Exactly solvable pieces for the spin-3/2 Heisenberg model on the J₁–J₂ triangular lattice, J = (−1, 2/3)

Spins 3/2 sit on the infinite J₁–J₂ triangular lattice. Its 2D cell has one site (A), and A(1,0) is A shifted by (1,0) cells. Each cell's six bonds form two symmetry classes:
class 1, J₁ = −1: A–A(1,0), A–A(0,1), A–A(1,−1) (first neighbours, making a connected net)
class 2, J₂ = 2/3: A–A(1,1), A–A(2,−1), A–A(1,−2) (second neighbours, making separate nets)
H = Σ J Sᵢ·Sⱼ counts each bond once, with ħ = 1. Bound the ground-state energy per site, e.

Decimal bounds are rounded outwards (lower ones down, upper ones up). Gaps and percentages come from the printed numbers.

Let cₖ be the mean of ⟨S·S⟩ over class k. The classes have 3 and 3 bonds per site, so e = −3c₁ + 2c₂. An operator inequality on a small piece, averaged over its symmetry copies, constrains c₁ and c₂ in any state. Minimizing e under such constraints gives a lower bound. A piece's sites are numbered as listed, and a sum of spins shares its letter with its quantum number.

Single bonds allow −15/4 ≤ c₁, c₂ ≤ 9/4, so e ≥ −57/4, with the optimum c = (9/4, −15/4).

Stars.
(a) On the six-arm star {A, A(1,1), A(−1,−1), A(2,−1), A(−2,1), A(1,−2), A(−1,2)}, K = S₂+…+S₇ and T = S₁+K give S₁·K = (1/2)T(T+1) − (1/2)K(K+1) − 15/8, with minimum −15 at (K, T) = (9, 15/2) (next −27/2 at (8, 13/2), then −12 at (7, 11/2)). Its six bonds of class 2 give 6c₂ ≥ −15, which the last optimum's −45/2 violates.
By c₁ ≤ 9/4 and (a), e = 3(−c₁) + (1/3)(6c₂) ≥ −27/4 − 5 = −47/4, now at c = (9/4, −5/2).

Simplices.
(b) On the triangle {A, A(1,1), A(−1,2)}, T = S₁+S₂+S₃ gives S₁·S₂ + S₁·S₃ + S₂·S₃ = (1/2)T(T+1) − 45/8, with minimum −21/4 at T = 1/2 (next −15/4 at 3/2, then −5/4 at 5/2). Its three bonds of class 2 give 3c₂ ≥ −21/4, which the last optimum's −15/2 violates.
By c₁ ≤ 9/4 and (b), e = 3(−c₁) + (2/3)(3c₂) ≥ −27/4 − 7/2 = −41/4, now at c = (9/4, −7/4).

Complete multipartite pieces.
(c) On the square {A, A(1,1), A(2,−1), A(−1,2)} (opposite corners first), K = S₁+S₂, L = S₃+S₄ and T = K+L give K·L = (1/2)T(T+1) − (1/2)L(L+1) − (1/2)K(K+1), with minimum −12 at (K, L, T) = (3, 3, 0) (next −11 at (3, 3, 1)). Its four bonds of class 2 give 4c₂ ≥ −12, which the last optimum's −7 satisfies.
They gain nothing, as c = (9/4, −7/4) still satisfies all 10 inequalities kept for these pieces. The others aren't listed here.

Pieces with weighted inner bonds.
(d) On the tetrahedron {A, A(1,0), A(0,−1), A(−1,1)}, K = S₂+S₃+S₄ and T = S₁+K give −S₁·K + S₂·S₃ + S₂·S₄ + S₃·S₄ = −(1/2)T(T+1) + K(K+1) − 15/4, with minimum −6 at (K, T) = (1/2, 2) and (3/2, 3) (next −5 at (5/2, 4), then −4 at (1/2, 1)). Its bonds 1–2, 1–3, 1–4 (class 1) and 2–3, 2–4, 3–4 (class 2), counted with their weights, give −3c₁ + 3c₂ ≥ −6, which the last optimum's −12 violates.
(e) On the tetrahedron {A, A(1,0), A(0,−1), A(−1,1)}, K = S₂+S₃+S₄ and T = S₁+K give −5S₁·K + 3(S₂·S₃ + S₂·S₄ + S₃·S₄) = −(5/2)T(T+1) + 4K(K+1) − 15/2, with minimum −45/2 at (K, T) = (3/2, 3) and (5/2, 4) (next −39/2 at (1/2, 2) and (7/2, 5), then −27/2 at (9/2, 6)). Its bonds 1–2, 1–3, 1–4 (class 1) and 2–3, 2–4, 3–4 (class 2), counted with their weights, give −15c₁ + 9c₂ ≥ −45/2, which the last optimum's −99/2 violates.
By (d) and (e), e = (1/6)(−3c₁ + 3c₂) + (1/6)(−15c₁ + 9c₂) ≥ −1 − 15/4 = −19/4, now at c = (3/4, −5/4).

Trial states give upper bounds.
Point the spins in a plane, and turn them by 0° and 285° per cell along the two axes. Then c₁ = (3/4)cos 0° + (3/2)cos 75° and c₂ = (3/2)cos 75° + (3/4)cos 150°, so e ≤ −3.9372.

Each row keeps the pieces above it, except in the last column. Gaps run from the exact fractions above to the −3.9372 of the coplanar state, relative to its magnitude.
pieces added | inequalities kept for these pieces (the strongest for each left side) | e ≥ | gap | e ≥ from these and single bonds
single bonds | 4 | −14.2500 | 262% | −14.2500
stars | 7 | −11.7500 | 198% | −11.7500
simplices | 5 | −10.2500 | 160% | −10.2500
complete multipartite pieces | 10 | −10.2500 | 160% | −12.7500
pieces with weighted inner bonds | 513 | −4.7500 | 21% | −4.7500
The last column also rests on:
  for complete multipartite pieces, e = 3(−c₁) + (1/2)(4c₂) ≥ −27/4 − 6 = −51/4
Of the inequalities kept in all rows together, 530 aren't printed above, as no bound in the table needs them.

So −4.7500 ≤ e ≤ −3.9372. The coplanar state, with c ≈ (1.1382, −0.2613), leaves slack 1.8015 in (d) and 3.0753 in (e). Multiplied by 1/6 and 1/6, that is 37% and 63% of the gap of 0.8128. With e ≤ −3.9372, the inequalities above force c₁ ≥ 0.145; −1.750 ≤ c₂ ≤ 1.407.

Varying J₂ alone also uses:
  −9c₁ + 3c₂ ≥ −27/2, from weights 1 (2–3, 2–4, 3–4) and −3 (1–2, 1–3, 1–4) on the tetrahedron {A, A(1,0), A(0,−1), A(−1,1)}
  −21c₁ + 9c₂ ≥ −30, from weights 3 (2–3, 2–4, 3–4) and −7 (1–2, 1–3, 1–4) on the tetrahedron {A, A(1,0), A(0,−1), A(−1,1)}
  33c₂ ≥ −195/4, from weights 4 (1–2, 1–3, 1–4, 1–5, 1–6, 1–7) and 3 (2–3, 4–5, 6–7) on the three-triangle windmill {A, A(1,1), A(2,−1), A(−1,−1), A(1,−2), A(−2,1), A(−1,2)}
The bound is then a broken line:
J₂ | optimal c | e ≥
0 to 1/3 | (9/4, 9/4) | −27/4 + (27/4)J₂
1/3 to 3/7 | (7/4, 3/4) | −21/4 + (9/4)J₂
3/7 to 3/5 | (5/4, −5/12) | −15/4 − (5/4)J₂
3/5 to 1 | (3/4, −5/4) | −9/4 − (15/4)J₂
1 to 2 | (23/44, −65/44) | −69/44 − (195/44)J₂
From J₂ = 0 to 1/3 the bound equals the energy of the fully polarized state, which is therefore a ground state there.